IMS localization for a quartic double well

(a) A particle on the line has H = −d²/dx² + V with V = 2x⁴ − 9x² − x/4 (ħ²/2m = 1). E₀ is its lowest energy. Bound E₀ from below by treating each well separately.
(b) As in (a), with V = 2x⁴ − 9x² − x.
(c) As in (a), with V = 2x⁴ − 9x² − 2x.

Bounds are rounded outwards (lower ones down, upper ones up), and the cost α′² is rounded up. Gaps and percentages come from the rounded numbers as printed.

(a) Let J₊ = sin α and J₋ = cos α, where α rises linearly from 0 to π/2 across |x| < L. Then H = ΣJ(H − α′²)J. On each piece, −d²/dx² ≥ W′ − W² can use its own W; put U = V + W′ − W². With L = 1/2, the cost inside is α′² = π²/4 < 5/2.

Right piece. W = 11x²/8 − 7x/8 − 3/2 gives U = 7x⁴/64 + 77x³/32 − 361x²/64 − x/8 − 25/8. For x = 1/2 + t with t ≥ 0, U = 7t⁴/64 + 21t³/8 − 239t²/128 − 125t/32 − 4393/1024, and
  U + 59/8 = t(t − 1)²(7t/64 + 91/32) + (48/13)(t − 117/128)² + 31t²/1664 ≥ 0
For |x| ≤ 1/2,
  U + 24/5 = (x + 1/2)[(1/2 − x)[(1/2 − x)(7x/64 + 315/128) + 561/128] + 61/128] + 171/5120 ≥ 0
The piece's bound is min(−59/8, −24/5 − 5/2) = −59/8.

Left piece. W = −4x²/3 − x + 1 gives U = 2x⁴/9 − 8x³/3 − 22x²/3 − 11x/12 − 2. For x = −1/2 − t with t ≥ 0, U = 2t⁴/9 + 28t³/9 − 3t² − 155t/36 − 109/36, and
  U + 281/40 = (t − 1)²(2t²/9 + 32t/9 + 275/72) + (5/72)(t − 8/5)² ≥ 0
For |x| ≤ 1/2,
  U + 37/8 = 2x⁴/9 − 8x³/3 − 22x²/3 − 11x/12 + 21/8 = (1/2 − x)[(x + 1/2)[(x + 1/2)(25/9 − 2x/9) + 53/9] + 19/12] + 1/72 ≥ 0
The piece's bound is min(−281/40, −37/8 − 5/2) = −57/8. Hence E₀ ≥ −59/8 > −7.38.

Upper bound. The mean energy of any trial state is at least E₀. Take ψ = φ = e^(−2(x − 4/3)²), so that ψ′/φ = 16/3 − 4x. Averaging over the normalized φ², x is Gaussian with mean 4/3 and variance 1/8, so ⟨x⟩ = 4/3, ⟨x²⟩ = 137/72 and ⟨x⁴⟩ = 23539/5184. Then
  kinetic = ⟨16x² − 128x/3 + 256/9⟩ = 274/9 − 512/9 + 256/9 = 2
  potential = ⟨2x⁴ − 9x² − x/4⟩ = 23539/2592 − 137/8 − 1/3 = −21713/2592
and E₀ ≤ 2 − 21713/2592 = −16529/2592 < −6.37.

So −7.38 ≤ E₀ ≤ −6.37, a gap of 25% of the zero-point energy (4.02). Numerically (uncertified) E₀ ≈ −6.484. On the same scale the lower bound misses it by 22%, and the upper by 2.8%. One quadratic W for the whole line would reach about −10.02 (uncertified).

(b) With L = 1/2, the cost inside is α′² = π²/4 < 5/2.

Right piece. W = 11x²/8 − 9x/16 − 2 gives U = 7x⁴/64 + 99x³/64 − 977x²/256 − x/2 − 73/16. For x = 1/2 + t with t ≥ 0, U = 7t⁴/64 + 113t³/64 − 341t²/256 − 397t/128 − 1425/256, and
  U + 49/6 = (t − 1)²(7t²/64 + 127t/64 + 1291/512) + (3/512)(t − 11/3)² ≥ 0
For |x| ≤ 1/2,
  U + 167/30 = (1/2 − x)[(x + 1/2)[(1/2 − x)(7x/64 + 205/128) + 765/256] + 29/256] + 1/3840 ≥ 0
The piece's bound is min(−49/6, −167/30 − 5/2) = −49/6.

Left piece. W = −x² − x + 1 gives U = x⁴ − 2x³ − 8x² − x − 2. For x = −1/2 − t with t ≥ 0, U = t⁴ + 4t³ − 7t²/2 − 5t − 51/16, and
  U + 7 = t⁴ + 4t³ − 7t²/2 − 5t + 61/16 = (t − 5/6)²(t² + 17t/3 + 41/9) + (25/36)(t − 29/30)² ≥ 0
For |x| ≤ 1/2,
  U + 19/4 = x⁴ − 2x³ − 8x² − x + 11/4 = x²(x − 1)² + (1/2 − x)(9x + 11/2) ≥ 0
The piece's bound is min(−7, −19/4 − 5/2) = −29/4. Hence E₀ ≥ −49/6 > −8.17.

Upper bound. Take ψ = φ = e^(−2(x − 11/8)²), so that ψ′/φ = 11/2 − 4x. Averaging over the normalized φ², x is Gaussian with mean 11/8 and variance 1/8, so ⟨x⟩ = 11/8, ⟨x²⟩ = 129/64 and ⟨x⁴⟩ = 20641/4096. Then
  kinetic = ⟨16x² − 44x + 121/4⟩ = 129/4 − 121/2 + 121/4 = 2
  potential = ⟨2x⁴ − 9x² − x⟩ = 20641/2048 − 1161/64 − 11/8 = −19327/2048
and E₀ ≤ 2 − 19327/2048 = −15231/2048 < −7.43.

So −8.17 ≤ E₀ ≤ −7.43, a gap of 18% of the zero-point energy (4.12). Numerically (uncertified) E₀ ≈ −7.517. On the same scale the lower bound misses it by 16%, and the upper by 2.1%. One quadratic W for the whole line would reach about −10.03 (uncertified).

(c) With L = 1, the cost inside is α′² = π²/16 < 5/8.

Right piece. W = 7x²/5 − 8x/25 − 62/25 gives U = x⁴/25 + 112x³/125 − 1349x²/625 − 492x/625 − 4044/625. For x = 1 + t with t ≥ 0, U = t⁴/25 + 132t³/125 + 481t²/625 − 282t/125 − 212/25, and
  U + 234/25 = (t − 3/5)²(t²/25 + 138t/125 + 8362/4375) + (738/4375)(t − 16/15)² ≥ 0
For |x| ≤ 1,
  U + 87/10 = (x + 1)[(1 − x)[(1 − x)(x/25 + 117/125) + 739/625] + 68/625] + 3/1250 ≥ 0
The piece's bound is min(−234/25, −87/10 − 5/8) = −234/25.

Left piece. W = x²/2 + x/2 − 1/2 gives U = 7x⁴/4 − x³/2 − 35x²/4 − x/2 + 1/4. For x = −1 − t with t ≥ 0, U = 7t⁴/4 + 15t³/2 + 13t²/4 − 17t/2 − 23/4, and
  U + 33/4 = 7t⁴/4 + 15t³/2 + 13t²/4 − 17t/2 + 5/2 = (t − 1/2)²(7t²/4 + 37t/4 + 951/112) + (25/7)(t − 13/40)² ≥ 0
For |x| ≤ 1,
  U + 31/4 = 7x⁴/4 − x³/2 − 35x²/4 − x/2 + 8 = (1 − x)[(x + 1)[(x + 1)(9/4 − 7x/4) + 19/4] + 1] ≥ 0
The piece's bound is min(−33/4, −31/4 − 5/8) = −67/8. Hence E₀ ≥ −234/25 = −9.36.

Upper bound. Take ψ = φ = e^(−2(x − 7/5)²), so that ψ′/φ = 28/5 − 4x. Averaging over the normalized φ², x is Gaussian with mean 7/5 and variance 1/8, so ⟨x⟩ = 7/5, ⟨x²⟩ = 417/200 and ⟨x⁴⟩ = 214339/40000. Then
  kinetic = ⟨16x² − 224x/5 + 784/25⟩ = 834/25 − 1568/25 + 784/25 = 2
  potential = ⟨2x⁴ − 9x² − 2x⟩ = 214339/20000 − 3753/200 − 14/5 = −216961/20000
and E₀ ≤ 2 − 216961/20000 < −8.848.

So −9.360 ≤ E₀ ≤ −8.848, a gap of 12% of the zero-point energy (4.25). Numerically (uncertified) E₀ ≈ −8.9288. On the same scale the lower bound misses it by 10%, and the upper by 1.9%. One quadratic W for the whole line would reach about −10.069 (uncertified).